The O–H midpoint density in hydrogen peroxide from density matrices under an energy cap

Hydrogen peroxide, HOOH, is a chain H–O–O–H with dihedral angle τ (0° is cis), with its middle bond along z. It has O–H = 0.97 Å, O–O = 1.44 Å, ∠HOO = 100° and τ = 121°. Ĥ is the Coulomb Hamiltonian of 10 electrons (8 more are frozen) in 8 orbitals: 3b² 3a² 4a² 5a² 4b² of Hartree–Fock (RHF) in cc-pVDZ, and the 3 virtual combinations closest to the STO-3G space. Its rounded integrals define a finite-basis problem, not the continuum one. Energies are in mEh, with totals counted from E(RHF) = −150.784 Eh. The Fock levels are 3b −706 (85% on O), 3a −699 (80% on O), 4a −603 (99% on O), 5a −513 (96% on O), 4b −469 (98% on O), 5b 361 (98% on O), 6a 529 (62% on H) and 6b 552 (63% on H). Percentages are uncertified weights of orbitals on sets of like atoms and, below, of vectors in excitations i → a of the RHF determinant (only the largest are listed).

ψ is the lowest of 600 ¹A states (in C₂), and A is the O–H midpoint density, the density of all electrons halfway between those nuclei, averaged over the 2 such bonds (in a₀⁻³). Operators are projected on these states. Enclose ⟨A⟩ in ψ by semidefinite programs over the 580 elements of the one- and two-electron density matrices, given the electron number N, the spin S and an upper bound U on the energy. Bounds are rounded outwards. Widths are taken from the printed bounds; other table entries, intermediate steps and diagnostics use unrounded values.

The one-electron matrix of A has the rounded eigenvalues 0 (×6), 0.0861, 0.1278, and the frozen electrons add 0.2802. Filling the unrounded ones from either end with 5 pairs gives A₋ = 0.28 ≤ A ≤ A₊ = 0.708. Shell by shell, RHF gives 0.28022 (frozen electrons) + 2×0.04452 (3b) + 2×0.06829 (3a) + 2×0.00269 (4a) + 2×0.01888 (5a) + 2×0.00729 (4b) ≈ 0.5636. Every state has ⟨O†O⟩ ≥ 0 for O ~ aa (D), a†a† (Q) and a†a (G), and ⟨O†O + OO†⟩ ≥ 0 for aaa (T1) and a†aa (T2). For O ~ a†a that keep its spin and spatial symmetry, the eigenstate ψ also obeys 12 Brillouin equations ⟨[Ĥ, O]⟩ = 0 (B) and, being the lowest, stability, ⟨[O†, [Ĥ, O]]⟩ ≥ 0 (St). So ⟨A⟩ lies between the extremes of A over all density matrices that pass these tests and have ⟨Ĥ⟩ ≤ U; no gap is needed. With U = −66.90, from full CI, verified dual solutions give these intervals, whose widths are in units of 0.00621, the distance from RHF's 0.56357 to the uncertified true 0.55736:
conditions | largest block | seconds | energy ≥ | ⟨A⟩ | width
D and occupations ≤ 2 | 20 | 0.80 | −7294 | [0.280, 0.708] | 69
DQ | 20 | 1.5 | −713 | [0.399, 0.705] | 49
DQG | 32 | 4.2 | −71.4 | [0.543, 0.571] | 4.5
DQG + B | 32 | 3.3 | −71.4 | [0.5539, 0.5602] | 1.0
DQG + T1 + T2 | 256 | 130 | −67.04 | [0.5550, 0.5597] | 0.76
DQG + T1 + T2 + B | 256 | 120 | −67.04 | [0.5568, 0.5579] | 0.18

B removes 78% of the DQG width. It cannot raise the energy bound, since the relaxed set is closed under orbital rotations. T1 and T2 take the distance from that bound to U from 4.5 to 0.14, for which a square-root law predicts a width of 0.028×√(0.14/4.5) ≈ 0.0049; it is 0.0047. Keeping occupations between 0 and 2, DQG + B gives [0.5526, 0.5609] without D, [0.546, 0.563] without Q and [0.439, 0.660] without G.

On states of this N and S, with the squares O†O sorted by O's spin, the DQG certificates read, with rounded multipliers, A − 0.543 ⪰ 0.00153(U − Ĥ) + squares, whose mean in ψ includes 73% from singlet G, 11% from triplet G and 8.2% from singlet Q; and 0.571 − A ⪰ 0.00149(U − Ĥ) + squares, whose mean in ψ includes 67% from singlet G, 14% from triplet G and 8.9% from singlet Q. DQG's extreme one-electron density matrices (uncertified) differ most in:
element | of A | at the minimum | in ψ | at the maximum
3a–6a | 0.0509 | −0.068 | −0.008 | 0.056
5a–6a | 0.0267 | −0.070 | −0.028 | 0.018
3b–6b | 0.0383 | −0.064 | −0.020 | 0.023
4b–6b | 0.0155 | −0.038 | −0.011 | 0.009
The minimum has |⟨[Ĥ, O]⟩| = 130 for the rotation of 3a into 6a, and a violated doublet T2 condition, led by a†(5b) a(5b) a(4a). The maximum has |⟨[Ĥ, O]⟩| = 130 for the rotation of 3a into 6a, and a violated doublet T2 condition, led by a†(5b) a(5b) a(4a).

Looser caps give these intervals, beside the extremes over genuine states under the same cap:
cap U | all ¹A states (uncertified) | DQG | DQG + B | DQG + B + St
none | – | [0.280, 0.708] | [0.343, 0.708] | [0.385, 0.681]
0 (RHF) | [0.504, 0.608] | [0.501, 0.610] | [0.537, 0.570] | [0.537, 0.570]
−64.9 (CISD) | [0.548, 0.566] | [0.540, 0.574] | [0.5532, 0.5608] | [0.5532, 0.5608]
−66.90 (full CI) | [0.5567, 0.5580] | [0.543, 0.571] | [0.5539, 0.5602] | [0.5539, 0.5602]

Under the RHF and CISD caps, DQG + B gives a narrower interval than perfect knowledge of which density matrices belong to states would. With no cap, B and St leave 69% of DQG's interval, and B alone 85%. The RHF value, 0.56357, is first excluded by DQG + B, and DQG + T1 + T2 + B proves that correlation in this space lowers ⟨A⟩ by 0.0056 to 0.0068 a₀⁻³.